24 strictly correlated electrons in a dome-shaped dot

In the continuous plane, 24 electrons have a density ρ ∝ (1 − r²/4) for r < 2. Pairs at distance d repel with w = 1/d. V is the least mean repulsion of any plan, a joint distribution of the 24 positions with density ρ.

Bounds on V are rounded outwards (lower ones down, upper ones up), and percentages come from the printed numbers unless stated otherwise.

A first bound uses only ∫r²ρ = 24·(4/3) = 32. As Σ_{i<j} d² = 24Σ|r_i|² − |Σr_i|², the mean d² of the 276 pairs is at most (2/23)·32 ≈ 2.78, and since w is falling and convex in d², V is at least 276 times w at that d²: V ≥ 165.

Upper bounds. The mean number N(r) within r is 1, 2, … at r = 0.290, 0.413, 0.508, 0.590, 0.664, 0.732, 0.796, 0.857, 0.915, 0.972, 1.03, 1.08, 1.14, 1.19, 1.25, 1.30, 1.36, 1.41, 1.47, 1.54, 1.61, 1.69, 1.78. Cut ρ into 2400 thin annuli of equal weight, deal them into 100 equally likely configurations, optimize each one's angles and rotate it at random. Placing electrons at N(r) = t, 1 + t, 2 + t, … for 0 < t < 1 gives V ≤ 225.915, the zigzag t, 2 − t, 2 + t, 4 − t, 4 + t, … gives 225.835, and annealing the deal gives 225.566 (15 s).

Lower bounds. Suppose w ≥ g = u(r) + u(r′) + Σ_{l≤L} K_l(r, r′) cos lθ at all radii and mutual angles θ, where each kernel K_l is positive semidefinite. Summed over all pairs and self-pairs, its term is a sum of squared multipole moments, which average at least those of ρ (zero for l > 0). So V ≥ 23∫ρu + ½∬ρρK₀ − ½Σ∫ρK_l(r, r). A semidefinite program finds g in 22 radial splines, and interval arithmetic checks it everywhere, lowering it slightly where needed. Gaps to the best plan are relative to its repulsion:
L | unknowns | V ≥ | gap | time | g at r = r′ = 1.1
0 | 253 | 143.845 | 36% | 3 s | 0.455
1 | 506 | 187.857 | 17% | 5 s | 0.643 + 0.302 cos θ
2 | 759 | 206.510 | 8.4% | 6 s | 0.756 + 0.467 cos θ + 0.166 cos 2θ
3 | 1012 | 215.657 | 4.4% | 7 s | 0.833 + 0.579 cos θ + 0.258 cos 2θ + 0.098 cos 3θ
4 | 1265 | 220.419 | 2.3% | 9 s | 0.890 + 0.669 cos θ + 0.336 cos 2θ + 0.163 cos 3θ + 0.060 cos 4θ
6 | 1771 | 224.271 | 0.57% | 14 s | 0.964 + 0.793 cos θ + 0.438 cos 2θ + 0.248 cos 3θ + 0.134 cos 4θ + 0.065 cos 5θ + 0.024 cos 6θ
8 | 2277 | 225.237 | 0.15% | 21 s | 1.004 + 0.862 cos θ + 0.499 cos 2θ + 0.300 cos 3θ + 0.178 cos 4θ + 0.101 cos 5θ + 0.053 cos 6θ + 0.025 cos 7θ + 0.008 cos 8θ
12 | 3289 | 225.366 | 0.089% | 46 s | 1.017 + 0.884 cos θ + 0.518 cos 2θ + 0.319 cos 3θ + 0.194 cos 4θ + 0.115 cos 5θ + 0.064 cos 6θ + 0.033 cos 7θ + 0.015 cos 8θ + 0.006 cos 9θ + 0.001 cos 10θ
Terms of g under 0.0005 in size are left out.

So 225.366 ≤ V ≤ 225.566. What follows is uncertified. In the best plan, multipole fluctuations account for 4% of the unrounded gap (l = 1), 4% (l = 2), 4% (l = 3), 3% (l = 4) and 4% (l = 6). The rest is any other l, w − g on the plan's pairs, and discretization.

The bound's derivative approximates the Kantorovich potential v = δV/δρ; a trap −v would balance the repulsion. The last three columns are averages over the best plan, for an electron at r and for the count within r:
r | N(r) | ρ | v − v(1.9) | r² × outward force | distance to nearest neighbour | count's variance
0.13 | 0.20 | 3.8 | 13.3 | 0.02 | 0.54 | 0.2
0.22 | 0.58 | 3.8 | 13.1 | 0.12 | 0.52 | 0.2
0.52 | 3.14 | 3.6 | 12.0 | 1.44 | 0.53 | 0.4
0.71 | 5.67 | 3.3 | 10.8 | 3.56 | 0.55 | 1.2
0.87 | 8.22 | 3.1 | 9.57 | 6.28 | 0.56 | 0.8
1 | 10.50 | 2.9 | 8.44 | 9.18 | 0.57 | 0.6
1.2 | 14.17 | 2.4 | 6.50 | 14.82 | 0.60 | 0.5
1.3 | 16.00 | 2.2 | 5.46 | 17.53 | 0.63 | 1.0
1.4 | 17.76 | 1.9 | 4.43 | 20.07 | 0.65 | 0.5
1.6 | 20.89 | 1.4 | 2.48 | 23.35 | 0.71 | 1.0
1.8 | 23.13 | 0.73 | 0.776 | 25.04 | 0.80 | 0.3
1.9 | 23.77 | 0.37 | 0 | 25.54 | 0.83 | 0.2

How closely the rounded series for g follow w at r = r′ = 1.1 (rounded and not yet lowered, they can slightly exceed it):
θ | w | L = 1 | L = 2 | L = 4 | L = 12
15° | 3.482 | 0.935 | 1.351 | 1.972 | 2.651
30° | 1.756 | 0.905 | 1.243 | 1.607 | 1.745
45° | 1.188 | 0.857 | 1.086 | 1.188 | 1.184
60° | 0.909 | 0.794 | 0.907 | 0.864 | 0.908
75° | 0.747 | 0.721 | 0.733 | 0.687 | 0.745
90° | 0.643 | 0.643 | 0.590 | 0.614 | 0.643
105° | 0.573 | 0.565 | 0.491 | 0.571 | 0.572
120° | 0.525 | 0.492 | 0.440 | 0.521 | 0.526
150° | 0.471 | 0.381 | 0.435 | 0.449 | 0.471
180° | 0.455 | 0.341 | 0.455 | 0.454 | 0.452

Each program's dual is a relaxed pair distribution. In any plan 24 + 2⟨Σ_{i<j} cos lθ⟩ is a mean square, but these distributions need to keep it nonnegative only for l ≤ L:
l | L = 1 | L = 2 | L = 4 | L = 12 | plan
1 | 0.1 | 0.2 | 0.1 | 0.2 | 0.1
2 | −520 | 0.2 | 0.7 | 0.3 | 0.3
3 | 92 | −507 | 1.6 | 1.0 | 0.8
4 | 549 | 107 | 1.1 | 6 | 5
5 | −85 | 68 | −445 | 2.9 | 3
6 | −473 | 513 | 136 | 1.4 | 1.5